Sharing out the kinetic energy in He₃H₂⁷⁺ as an evenly spaced chain

Nuclei 1–5, of charges 1, 2, 2, 2, 1, are fixed on the z axis at 0, 0.6, 1.2, 1.8 and 2.4. An electron in ℝ³, at distances r₁, …, r₅ from them, has H = −½Δ − 1/r₁ − 2/r₂ − 2/r₃ − 2/r₄ − 1/r₅ in atomic units. How well do fragments of fewer than 5 nuclei bound its ground energy E from below?

Bounds are rounded outwards (lower ones down, upper ones up). Gaps, and the percentages of them closed, come from the printed bounds.

The point group D∞h makes the sites within {1,5} and {2,4} equivalent. The distances are
site | to 1 | to 2 | to 3 | to 4 | to 5
1 | 0 | 0.6 | 1.2 | 1.8 | 2.4
2 | 0.6 | 0 | 0.6 | 1.2 | 1.8
3 | 1.2 | 0.6 | 0 | 0.6 | 1.2

If H is an average of Hamiltonians with charges on fewer sites, E is at least the average of their ground energies, since H's ground state is a trial state for each of these fragments. If each fragment's weight is shared among its images under D∞h, it's enough to match the total charges 2 on {1,5}, 4 on {2,4} and 2 on {3}. Single atoms do best with charge 8 each and the weights 1/4, 1/2 and 1/4, which gives E ≥ −32. For more sites, a search with linear programs picks weights, and charges in steps of 0.5. Pairs are certified in spheroidal coordinates, larger fragments by Birman–Schwinger.

With nearest-neighbour pairs:
−½Δ − 4/r₁ − 4/r₂ (sites 0.6 apart) ≥ −16.22, weight 1/2
−½Δ − 4/r₂ − 4/r₃ (sites 0.6 apart) ≥ −16.22, weight 1/2
The charges add up: (1/2)(4) = 2 on {1,5}; (1/2)(4) + (1/2)(4) = 4 on {2,4}; (1/2)(4) = 2 on {3}. So E ≥ −(1/2)(16.22) − (1/2)(16.22) ≥ −16.22.

With all pairs:
−½Δ − 4/r₁ − 4/r₃ (sites 1.2 apart) ≥ −11.79, weight 1/2
−½Δ − 4/r₂ − 4/r₄ (sites 1.2 apart) ≥ −11.79, weight 1/2
The charges add up: (1/2)(4) = 2 on {1,5}; (1/2)(8) = 4 on {2,4}; (1/2)(4) = 2 on {3}. So E ≥ −(1/2)(11.79) − (1/2)(11.79) ≥ −11.79.

With triples:
−½Δ − 1.5/r₁ − 2.5/r₂ − 3/r₄ (sites 0.6, 1.8, 1.2 apart) ≥ −8.18, weight 4/51
−½Δ − 3/r₁ − 2.5/r₃ − 3/r₅ (sites 1.2, 2.4, 1.2 apart) ≥ −8.58, weight 16/51
−½Δ − 2.5/r₂ − 2/r₃ − 2.5/r₄ (sites 0.6, 1.2, 0.6 apart) ≥ −9.92, weight 4/51
−½Δ − 3/r₂ − 2/r₃ − 3/r₄ ≥ −11.78, weight 9/17
The charges add up: (4/51)(1.5) + (16/51)(6) = 2 on {1,5}; (4/51)(5.5) + (4/51)(5) + (9/17)(6) = 4 on {2,4}; (16/51)(2.5) + (4/51)(2) + (9/17)(2) = 2 on {3}. So E ≥ −(4/51)(8.18) − (16/51)(8.58) − (4/51)(9.92) − (9/17)(11.78) ≥ −10.35.

With quadruples:
−½Δ − 2/r₁ − 1.5/r₂ − 2/r₃ − 2.5/r₄ (sites 0.6, 1.2, 1.8, 0.6, 1.2, 0.6 apart) ≥ −10.00, weight 1
Its images average to H, so E ≥ −10.00.

All 5 nuclei together, with 20 Sturmian shells each, give −9.9406 ≤ E ≤ −9.9363 in 0.6 s. Gaps are measured from −9.9363.
fragments | site sets tried | lower | gap/(−E) | previous gap closed | added time
atoms | 3 | −32 | 222% | – | –
nearest-neighbour pairs | 2 | −16.22 | 63% | 72% | 80 ms
all pairs | 6 | −11.79 | 19% | 70% | 0.3 s
triples | 6 | −10.35 | 4.2% | 78% | 7.1 s
quadruples | 3 | −10.00 | 0.64% | 85% | 6.4 s

By weight, the chosen pairs are 1.20 apart, against 1.20 over all 10 pairs. Searching again without one pair and its equivalents takes −11.79 to −13.26 for {2,4} and −13.19 for {1,3}. The pair bound lets each fragment choose its own state, with these uncertified moments:
state | ⟨−½Δ⟩ | ⟨1/r⟩ at 1,5 | ⟨1/r⟩ at 2,4 | ⟨1/r⟩ at 3
{1,3}, charges 4, 4 | 7.03 | 2.35 | – | 2.35
{2,4}, charges 4, 4 | 7.03 | – | 2.35 | –
all 5 | 3.8 | 0.907 | 1.74 | 2.48
On average they pay 7.03 of kinetic energy for 18.8 of attraction, where the real state pays 3.8 for 13.7.

The nuclei repel by at least 29.30, so the −16.22 from nearest-neighbour pairs, unlike the atoms' bound, puts this geometry above −2, the energy of He⁺ and 4 distant bare nuclei.